Inner projections for two fermions on a ring, with Rydberg-dressed repulsion

Two spin-polarized fermions on a ring have H = ½(p₁² + p₂²) + V, with V = 50/(1 + r⁶) along the chord r, for unit radius. E is the lowest level with total angular momentum 0.

Bounds are rounded outwards (lower ones down, upper ones up). Gaps come from the printed numbers.

Write the state as f(r) times the free state with momenta −1 and 1. On f, H = 1 + K + V, and means ⟨…⟩ have the weight r²(4 − r²)^(1/2) on [0, 2]. Here Krᵏ = ¼k(k + 4) rᵏ − k(k + 1) rᵏ⁻², so Kr² = −6 + 3r² and Kr³ = −12r + (21/4)r³. Its levels are 0, 3, 8, 15, … ⟨Krᵏ⟩ = 0 and ⟨r⟩ = μ = (64/15)/π ≈ 1.358122 give ⟨r²⟩ = 2, ⟨r³⟩ = (16/7)μ, ⟨r⁴⟩ = 5, ⟨r⁵⟩ = (128/21)μ, ⟨r⁶⟩ = 14, ⟨r⁷⟩ = (4096/231)μ, ⟨r⁸⟩ = 42, ⟨r⁹⟩ = (163840/3003)μ, ⟨r¹⁰⟩ = 132, ⟨r¹¹⟩ = (524288/3003)μ and ⟨r¹²⟩ = 429.

Schwarz's inequality gives V ≥ |g⟩⟨g|/⟨g²/V⟩ for any g. Choosing g = (K − ε)f makes this weaker repulsion solvable: it lifts as many of K's levels above ε as the quadratic form G = ⟨fg⟩ + ⟨g²/V⟩ has negative directions. Try f = 1, with Kf = 0 and 1/V = (1 + r⁶)/50:
⟨(1 + r⁶)f²⟩ = ⟨1 + r⁶⟩ = 1 + 14 = 15.
So G = (3/10)ε² − ε, negative from 0 to 3.333. K's next level is 3, so this proves only E − 1 ≥ 3.

At ε = 3.379, two levels must be lifted:
f = 1 − 0.52r² + 0.095r³
g = −0.259 − 1.14r + 0.19708r² + 0.177745r³
⟨fg⟩ ≈ −0.2558
⟨g²/V⟩ ≈ 0.1582;
f = 1 − 17r² + 20r³
g = 98.621 − 240r + 6.443r² + 37.42r³
⟨fg⟩ ≈ ⟨98.621 − 240r − 1670.114r² + 6089.84r³ − 4909.531r⁴ − 507.28r⁵ + 748.4r⁶⟩ ≈ −2932.35
⟨g²/V⟩ ≈ ⟨194.52203 − 946.7616r + 1177.4166r² + 85.763113r³ − 358.40176r⁴ + 9.6438824r⁵ + 222.52716r⁶ − 946.7616r⁷ + 1177.4166r⁸ + 85.763113r⁹ − 358.40176r¹⁰ + 9.6438824r¹¹ + 28.005128r¹²⟩ ≈ 2931.54.
G ≈ [[−0.0976, 0.00385], [0.00385, −0.81]] is negative definite, so E − 1 ≥ 3.379. Bazley's projection on 1, 2, 4, 8 and 16 of K's eigenfunctions gives 3.000, 3.175, 3.3888, 3.390809 and 3.390842183.

Building f from the first n of 1, r², r³, …, with Rayleigh–Ritz in the same, encloses E − 1. Gaps are relative to V's shift of this level, about 3.39.
n | lower | upper | gap | time
2 | 3.17 | 3.85 | 20% | 10 ms
3 | 3.379 | 3.396 | 0.50% | 0.16 s
4 | 3.382 | 3.396 | 0.41% | 90 ms
6 | 3.39025 | 3.39104 | 0.023% | 40 ms
8 | 3.390787 | 3.390854 | 0.0020% | 30 ms
12 | 3.39084162 | 3.39084226 | 1.9×10⁻⁵% | 70 ms
16 | 3.3908421820 | 3.3908421893 | 2.2×10⁻⁷% | 0.12 s
So, with Bazley's lower bound, 4.390842183 ≤ E ≤ 4.3908421893.